Two strictly correlated electrons in a triple dot

In the continuous plane, the density ρ is a sum of normalized Gaussians ∝ exp(−a|r − R|²) with centres R on the z axis: weight 0.75 with a = 1 at z = 0, weight 1 with a = 1 at z = 1.5 and weight 0.25 with a = 1 at z = 4. At distance d the two electrons repel with 1/d. V is the least mean repulsion of any plan, a joint distribution of their positions with density ρ.

Bounds on V are rounded outwards (lower ones down, upper ones up). Percentages come from the printed numbers.

Let s be the distance from the z axis. Each electron has ⟨z⟩ = 1.25, a variance of 2.06 in z, and ⟨s²⟩ = 0.500. The mean d² is at most about 4(2.06 + 0.500), which would need a fixed centre of mass. As 1/d is falling and convex in d², V ≥ 0.312, which misses by 18% of V (in percentages, the best upper bound below stands for V). Independent electrons would repel by 0.879 (uncertified).

Putting them on opposite sides of the axis keeps ρ and maximizes d² = (z − z′)² + (s + s′)², which leaves a transport problem in the half-plane of (z, s). On a mesh, a plan that pairs cells gives an upper bound. A bilinear Kantorovich potential with u(r) + u(r′) ≤ 1/d everywhere gives V ≥ ∫ρu. Both allow for the curvature of 1/d, at most 2/d³, inside the cells, and for the density beyond the mesh.
cells | V ≥ | V ≤ | gap/V | time
18×6 | 0.340 | 0.388 | 13% | 0.2 s
30×10 | 0.3729 | 0.3830 | 2.7% | 0.3 s
48×16 | 0.37863 | 0.38149 | 0.75% | 2 s
72×24 | 0.37992 | 0.38104 | 0.29% | 24 s
108×36 | 0.38038 | 0.38085 | 0.12% | 270 s

Moving the dots, with their shapes fixed (72×24 cells):
centres | V ≥ | V ≤
0, 0.375, 1 | 0.5407 | 0.5430
0, 0.75, 2 | 0.4860 | 0.4878
0, 2.25, 6 | 0.3026 | 0.3035

The rest is uncertified, from the finest mesh. For an electron at a given z, the table has the density per unit length, the mean number to its left, its partner's mean position and distance, u on and off the axis, and half the Hartree potential on the axis, which an independent partner would give. Only the potentials' slopes are comparable.
z | per length | number to the left | partner's z | distance | u, s = 0 | u, s = 0.6 | ½v_H
−1 | 0.16 | 0.06 | 1.4 | 2.6 | 0.074 | 0.059 | 0.66
−0.5 | 0.34 | 0.18 | 1.7 | 2.4 | 0.156 | 0.135 | 0.89
0 | 0.48 | 0.39 | 2.1 | 2.4 | 0.241 | 0.213 | 1.08
0.5 | 0.54 | 0.65 | 2.6 | 2.7 | 0.306 | 0.281 | 1.20
1 | 0.60 | 0.93 | 3.0 | 3.1 | 0.347 | 0.324 | 1.26
1.5 | 0.61 | 1.24 | −0.3 | 2.4 | 0.325 | 0.288 | 1.23
2 | 0.45 | 1.51 | −0.05 | 2.4 | 0.243 | 0.216 | 1.06
2.5 | 0.22 | 1.68 | 0.2 | 2.5 | 0.159 | 0.140 | 0.83
3 | 0.11 | 1.75 | 0.4 | 2.8 | 0.086 | 0.073 | 0.66
3.5 | 0.12 | 1.81 | 0.6 | 3.1 | 0.027 | 0.018 | 0.58
4 | 0.14 | 1.87 | 0.8 | 3.4 | −0.021 | −0.028 | 0.53
4.5 | 0.11 | 1.94 | 1.0 | 3.7 | −0.062 | −0.068 | 0.45

The plan has a correlation coefficient of −0.39 along the axis and −0.77 across it. Its mean d² is 7.5127, against the limit of 10.2, and d has mean 2.6975 and spread 0.49. With 0.79 electrons below z = 0.75, both lie on one side of it with probability 0.21; the least possible is 0.21, and independence gives 0.52.